Relaxation rate of a birth–death process with stimulated and spontaneous emission

A count n = 0, 1, 2, … rises by one at rate b(n) = (n + 1) (stimulated and spontaneous emission) and falls by one at rate d(n) = 0.2n(n + 4) + 6n/(n² + 16) (recombination with an excess partner + substrate-inhibited removal). Bound the generator's gap Δ, with no cut-off on n.

Bounds are rounded outwards (lower ones down, upper ones up). Percentages come from the printed bounds.

For any observable f, the differences f(n+1) − f(n) decay under a tridiagonal matrix whose row n is −d(n), a(n) = b(n) + d(n+1), −b(n+1). Constants drop out, so its lowest level is Δ. A positive trial vector with successive ratios v(n) gives Chen's Barta-type bound Δ ≥ inf κ(n), κ = a(n) − d(n)/v(n−1) − b(n+1)v(n).
With v = 1, κ = (2n⁵ + 4n⁴ + 66n³ + 34n² + 514n + 480)/[5(n² + 2n + 17)(n² + 16)], and runs 6/17, 11/17, 0.92, 1.23, 1.58, 1.96, …. Its least value is at n = 0, so Δ ≥ 6/17.

From π(n+1)/π(n) = b(n)/d(n+1), the equilibrium π runs 0.350, 0.259, 0.172, 0.105, 0.059, 0.030, 0.014, 0.0062, 0.0025, …, with median 1. Hardy's inequality gives Δ ≥ 1/(4B), where B is the largest product of a tail's probability and the resistance Σ1/(πb) between it and the median. From the unrounded π, the largest on each side are 1/b(0) = 1 for n = 0 and 0.219 × 3.86 for n ≥ 3. So Δ ≥ 1/(4 × 1) ≥ 0.250.

To force κ ≥ x, take p(n) = b(n+1)v(n) from the pivots p(n) = a(n) − x − b(n)d(n)/p(n−1). Long values of b, d and a are shown to five digits, but used unrounded:
n | b | d | a | p at x = 0.87, rounded down | at 0.88, up
0 | 1 | 0 | 40/17 | 1.482 | 1.473
1 | 2 | 23/17 | 5 | 2.304 | 2.284
2 | 3 | 3 | 7.92 | 3.143 | 3.1
3 | 4 | 4.92 | 11.15 | 4.018 | 3.922
4 | 5 | 7.15 | 604/41 | 4.964 | 4.737
5 | 6 | 399/41 | 243/13 | 6.059 | 5.486
6 | 7 | 165/13 | 1498/65 | 7.512 | 5.972
7 | 8 | 1043/65 | 27.8 | 9.841 | 5.425
8 | 9 | 19.8 | 32.957 | – | −0.7712
As p(7) ≥ b(8), continue with v = 1. Then κ(8 + j) − 0.87 ≥ (40j⁵ + 1593j⁴ + 26522j³ + 227425j² + 997336j + 1774480)/[100(j² + 16j + 80)(j² + 18j + 97)] ≥ 0, so Δ ≥ 0.87. The pivot −0.7712 shows that a finite block has a level at or below 0.88, so Δ ≤ 0.88.

The same two tests, with x optimized:
pivots kept | tail v | Δ ≥ | Δ ≤ | width over the best upper bound | seconds
2 | 1 | 0.522 | 1.57 | 120% | 0.2
4 | 1 | 0.752 | 1.07 | 36% | 0.2
6 | 1 | 0.851 | 0.923 | 8.2% | 0.2
8 | 1 | 0.8729 | 0.8847 | 1.3% | 0.2
10 | 1 | 0.87581 | 0.8773 | 0.17% | 0.2
12 | 1 | 0.876107 | 0.87625 | 0.016% | 0.2
14 | 1 | 0.876130 | 0.876141 | 0.0013% | 0.2

So 0.876130 ≤ Δ ≤ 0.876141, a width of 0.0013% of the upper bound. Hardy reaches 29% of that bound, and v = 1 reaches 40%. The test function n has ⟨b⟩/Var n ≈ 2.47/2.55, about 1.11 times that bound (uncertified).